Spin conditions in density-matrix bounds: ZnSe, (6e, 7o)

The bond length is set to 2.39 Å. H is the Coulomb Hamiltonian of 6 electrons in the 7 natural orbitals of a CASSCF/def2-SVP solution, averaged equally over ³B₁ and ¹A₁, with 29 inner orbitals (15 a₁, 2 a₂, 6 b₁, 6 b₂) kept full. This finite model is defined by its integrals in double precision, and its lower bounds say nothing about the continuum.

Orbitals (C2v labels; main atomic weights; outer means beyond the valence shells):
1 (b₂): Se 4pπ
2 (a₁): σ; Se 4p 52%, Zn 4s 38%
3 (b₁): Se 4pπ
4 (a₁): σ*; Zn 4s 48%, Se 4p 37%
5 (b₂): partly outer π
6 (a₁): partly outer σ
7 (b₁): partly outer π

The determinant Φ with occupations |2211000⟩ and unpaired spins up lies at −4177.0881 hartree. E is H's lowest triplet eigenvalue, in millihartree (mEh) from there, and −E will be called the correlation energy. How much does each way of imposing the spin tighten the lower bound, and can the bounds order the triplet and the singlet of this H?

Energy bounds are rounded outwards (lower ones down, upper ones up). The gaps and percentages that follow come from the printed numbers.

⟨H⟩ is linear in the one- and two-electron density matrices (the moments), so its minimum under conditions that every state obeys is a lower bound, here certified in interval arithmetic. The minimizing moments are called the optimum. With annihilators a, occupations n = a†a and their total N, ⟨B†B⟩ ≥ 0 for any linear combination B of monomials aa (D), a†a† (Q) or a†a (G). For aaa (T1) or a†aa (T2), the three-electron terms cancel in ⟨B†B + BB†⟩ ≥ 0. T2′ is ⟨B†B + CC†⟩ ≥ 0, where C is of type a†aa and B adds single annihilators to it.

Full CI (150 ³B₁ functions) gives a state Ψ with the leading weights |2211000⟩ 0.920, |2112000⟩ 0.052, |1111110⟩ 0.0048, |2111010⟩ 0.0030, |2011020⟩ 0.0026, |0211200⟩ 0.0021 and occupations 1.984, 1.921, 0.995, 1.052, 0.018, 0.021, 0.011. Another triplet lies only about 2.8 mEh higher, so an optimum may resemble a mixture of states more than Ψ. Ψ proves E ≤ −47.460 and is numerically exact, so a lower bound's gap to that is its own slack. The lowest singlet (¹A₁, led by |2220000⟩ 0.875, |2022000⟩ 0.048) is at most −39.113, the lowest quintet (⁵B₂, led by |1211001⟩ 0.852, |1112001⟩ 0.091) is at most 344.2 and the lowest septet (⁷B₂, led by |1111011⟩ 0.995, |0111111⟩ 0.0049) is at most 749.1.

With only ⟨X(N − 6)⟩ = 0, for X = 1 or a†a, every spin is admitted. ⟨X(S_z − 1)⟩ = 0 admits every S ≥ 1. ⟨S²⟩ = 2 on spin-averaged moments admits mixtures, such as 2/3 singlet and 1/3 quintet (2/3×0 + 1/3×6 = 2). Those trial states give 2/3×(−39.113) + 1/3×344.2 ≈ 88.7, which is above E, so this mixture does no harm. One can also fix ⟨S²⟩ together with any S_z of the triplet. In the top component, S_z = 1, which is Ψ's and has 4 ↑ and 2 ↓ electrons, ⟨S₋S₊⟩ = 2 − 1×2 = 0, so ⟨XS₊⟩ = 0 as well.

Lower bounds on E, with gaps over the correlation energy (– was not run):
imposed | moments | DQG | DQG+T1 | DQG+T1+T2′ | seconds | ⟨S²⟩ at DQG
no spin | 209 | −61.36 (29%) | −57.42 (21%) | −48.079 (1.3%) | 0.08/0.2/0.9 | 1.61
S², averaged | 209 | −59.41 (25%) | −54.58 (15%) | −48.079 (1.3%) | 0.08/0.2/0.8 | 2.00
S_z = 1 alone | 503 | −51.08 (7.6%) | −48.542 (2.3%) | – | 0.2/0.6 | 2.01
S², S_z = 0 | 503 | −58.76 (24%) | −53.54 (13%) | – | 0.3/0.5 | 2.00
S², S_z = 1, S₊ | 503 | −50.93 (7.3%) | −48.516 (2.2%) | −47.509 (0.10%) | 0.2/0.5/3.7 | 2.00

The top component closes 71% of the averaged DQG gap. In a true triplet, the projection theorem gives that component's n↑, n↓ = n/2 ± 1/2 ⟨s·S⟩ for an orbital with occupation n and spin s. At the DQG optima (uncertified):
orbital | n↑, n↓ in Ψ | top component | averaged n | averaged ⟨s·S⟩ | implied n↑, n↓
1 | 0.992, 0.992 | 0.991, 0.799 | 1.679 | 0.310 | 0.995, 0.685
2 | 0.990, 0.931 | 0.990, 0.930 | 1.921 | 0.047 | 0.984, 0.937
3 | 0.994, 0.001 | 0.992, 0.193 | 1.302 | 0.701 | 1.002, 0.301
4 | 0.995, 0.057 | 0.992, 0.057 | 1.030 | 0.945 | 0.988, 0.043
5 | 0.009, 0.009 | 0.011, 0.008 | 0.023 | −0.001 | 0.011, 0.012
6 | 0.012, 0.009 | 0.015, 0.009 | 0.025 | −0.004 | 0.011, 0.015
7 | 0.009, 0.002 | 0.010, 0.004 | 0.020 | 0.002 | 0.011, 0.009
No triplet has n₃↑ = 1.002.

With S_z = 1 alone, the DQG optimum breaks ⟨XS₊⟩ = 0 for X = a†₁↓a₁↑.
term of XS₊ | Ψ | that optimum
n₁↓ − n₁↑n₁↓ | 0.004 | 0.006
a†₁↓a†₂↑a₂↓a₁↑ | 0.000 | 0.001
a†₁↓a†₃↑a₃↓a₁↑ | 0.000 | 0.001
a†₁↓a†₄↑a₄↓a₁↑ | 0.000 | 0.000
a†₁↓a†₅↑a₅↓a₁↑ | −0.004 | −0.003
a†₁↓a†₆↑a₆↓a₁↑ | −0.001 | −0.001
a†₁↓a†₇↑a₇↓a₁↑ | 0.000 | 0.001
sum | −0.001 (0 before rounding) | 0.005

Even in the top component, the DQG optimum violates T1, for example on orbitals 1 [Se 4pπ], 2 [σ], 5 [partly outer π] and 6 [partly outer σ]. Take B₁ = a₆↑a₂↓a₁↑ and B₂ = a₅↑a₁↓a₁↑ (braces are anticommutators).
rounded mean of | Ψ | DQG
{B₁†, B₁} = n₁↑n₂↓n₆↑ + (1−n₁↑)(1−n₂↓)(1−n₆↑) = 1 − n₁↑ − n₂↓ − n₆↑ + n₁↑n₂↓ + n₁↑n₆↑ + n₂↓n₆↑ | 0.0046 | 0.0026
{B₂†, B₂} = n₁↑n₁↓n₅↑ + (1−n₁↑)(1−n₁↓)(1−n₅↑) | 0.0028 | −0.0004
{B₁†, B₂} = [n₁↑ + (1−n₁↑)]a†₂↓a†₆↑a₅↑a₁↓ = a†₂↓a†₆↑a₅↑a₁↓ | −0.0024 | −0.0028
The last column's −0.0004 for B₂ is already impossible, and the cross term makes it worse. For B = B₁ + B₂, ⟨B†B + BB†⟩ = 0.0026 − 0.0004 − 2×0.0028 = −0.0034, against 0.0026 in Ψ. Alone, this 2×2 block gives E ≥ −50.86, closing 2.0% of the gap.

There too, the DQG optimum violates T2, for example on orbitals 1 [Se 4pπ], 2 [σ], 4 [σ*], 5 [partly outer π] and 6 [partly outer σ]. Take B₁ = a†₂↓a₅↑a₄↑ and B₂ = a†₁↓a₆↑a₄↑.
rounded mean of | Ψ | DQG
{B₁†, B₁} = (1−n₂↓)n₄↑n₅↑ + n₂↓(1−n₄↑)(1−n₅↑) = n₂↓ − n₂↓n₄↑ − n₂↓n₅↑ + n₄↑n₅↑ | 0.0045 | 0.0043
{B₂†, B₂} = (1−n₁↓)n₄↑n₆↑ + n₁↓(1−n₄↑)(1−n₆↑) | 0.0026 | 0.0000
{B₁†, B₂} = −[n₄↑ + (1−n₄↑)]a†₁↓a†₅↑a₆↑a₂↓ = −a†₁↓a†₅↑a₆↑a₂↓ | 0.0024 | 0.0028
In the last column B₂ has a mean square of about zero, which by Cauchy–Schwarz leaves no room for such a cross term. For B = B₁ − 2B₂, ⟨B†B + BB†⟩ = 0.0043 + 4×0.0000 − 4×0.0028 = −0.0069, against 0.0053 in Ψ. Alone, this 2×2 block gains next to nothing.

With averaged moments, the DQG optimum violates T1, for example on orbitals 3 [Se 4pπ] and 7 [partly outer π]. For B = a₇↑a₃↓a₃↑, {B†, B} = n₃↑n₃↓n₇↑ + (1−n₃↑)(1−n₃↓)(1−n₇↑) = 1 − n₃↑ − n₃↓ − n₇↑ + n₃↑n₃↓ + n₃↑n₇↑ + n₃↓n₇↑ has the mean 0.003 in the averaged Ψ, but −0.006 in that optimum.

The singlet is bounded with averaged moments and ⟨S²⟩ = 0. With the top component's bounds and the two trial energies, that encloses its height above the triplet.
conditions | singlet ≥ | at least | at most
DQG | −51.35 | −51.35 − (−47.460) = −3.890 | −39.113 − (−50.93) = 11.817
DQG+T1 | −46.80 | −46.80 − (−47.460) = 0.660 | −39.113 − (−48.516) = 9.403
DQG+T1+T2′ | −39.492 | −39.492 − (−47.460) = 7.968 | −39.113 − (−47.509) = 8.396
DQG+T1 proves that the triplet is the lower of the two in these orbitals, and the last rung pins the splitting to a width of 0.428, or 5.1% of the trial energies' difference.